Making a bootstrap see the offset charge of a Cooper-pair box with Josephson energy −0.5 cos φ − 3 sin 3φ

An island has H = 4(n − g)² + V in units of e²/2C, with V = −0.5 cos φ − 3 sin 3φ and offset charge g = 0.4. The phase has period 2π, and n = −i d/dφ counts Cooper pairs, with no cut-off. Bound the ground energy E₀.

Bounds, including those on the charging energy, ε and the shift, are rounded outwards (lower ones down, upper ones up). Gaps and percentages come from the printed numbers.

The charging energy is 4n² − 3.2n + 0.64. With u = exp(iφ), n − g has the same commutators as n, so squares alone can't prove more than the ground energy at g = 0. But charges are integers, which makes P = n(n − 1) nonnegative.

Subtracting
  0.9n(n − 1)
leaves the charging energy 3.1n² − 2.3n + 0.64, which is at least 0.2133 for all real n. Its offset can only raise the energy, so E₀ ≥ 0.2133 + min ε, where ε is the local energy of any exp F under 3.1n² + V. Take
  F = 0.1 cos φ + 0.1 sin 3φ
  ∂F = −0.1 sin φ + 0.3 cos 3φ
  ε = −0.155 − 0.19 cos φ + 0.0155 cos 2φ − 0.093 sin 2φ − 0.21 sin 3φ + 0.093 sin 4φ − 0.1395 cos 6φ
A sum of squares proves ε ≥ −0.6, so E₀ ≥ −0.3867.

Level L imposes ⟨O†O⟩ ≥ 0 on products of up to L of V's exponentials, or up to L − 1 and one charge, and ⟨O†PO⟩ ≥ 0 on products of up to L − 1. The duals are checked exactly. The gap is the distance to the best upper bound, relative to the shift E₀(g) − E₀(0) ≈ 0.581.

L | free moments | lower bound without P | with P | gap | seconds
1 | 16 | −0.42 | −0.23 | 1.1 | 0.03
2 | 50 | −0.158 | 0.394 | 0.053 | 0.2
3 | 86 | −0.15627 | 0.42388 | 0.0012 | 1
4 | 122 | −0.156264 | 0.424535 | 4.5×10⁻⁵ | 4
5 | 158 | −0.15626359 | 0.42456040 | 8.1×10⁻⁷ | 12

A trial state with |n| ≤ 30 gives E₀ ≤ 0.42456087. At g = 0, the last bound without P and a similar trial state put E₀(0) in [−0.15626359, −0.15626358], so the shift lies in [0.58082398, 0.58082446]. At level 2 the heaviest term with P is about 2.1 O†PO, with O ≈ −0.7 + i − 0.1u³, rounded to tenths and without any smaller terms.

kept at level 3 (selected cases) | lower bound | part of the full gain
no P | −0.1563 | 0%
only ⟨P⟩ ≥ 0 | 0.1538 | 53.5%
⟨O†PO⟩ with up to one exponential | 0.4009 | 96.1%
everything | 0.4238 | 100%

The last optimum without P has ⟨n⟩ = g and ⟨n(n − 1)⟩ = −0.20, which no integer charge allows.

As the offset varies:

g | E₀, from level 3 and a trial state
0.1 | [−0.118113, −0.118102]
0.2 | [−0.004372, −0.004349]
0.3 | [0.181545, 0.181612]
0.5 | [0.570, 0.603]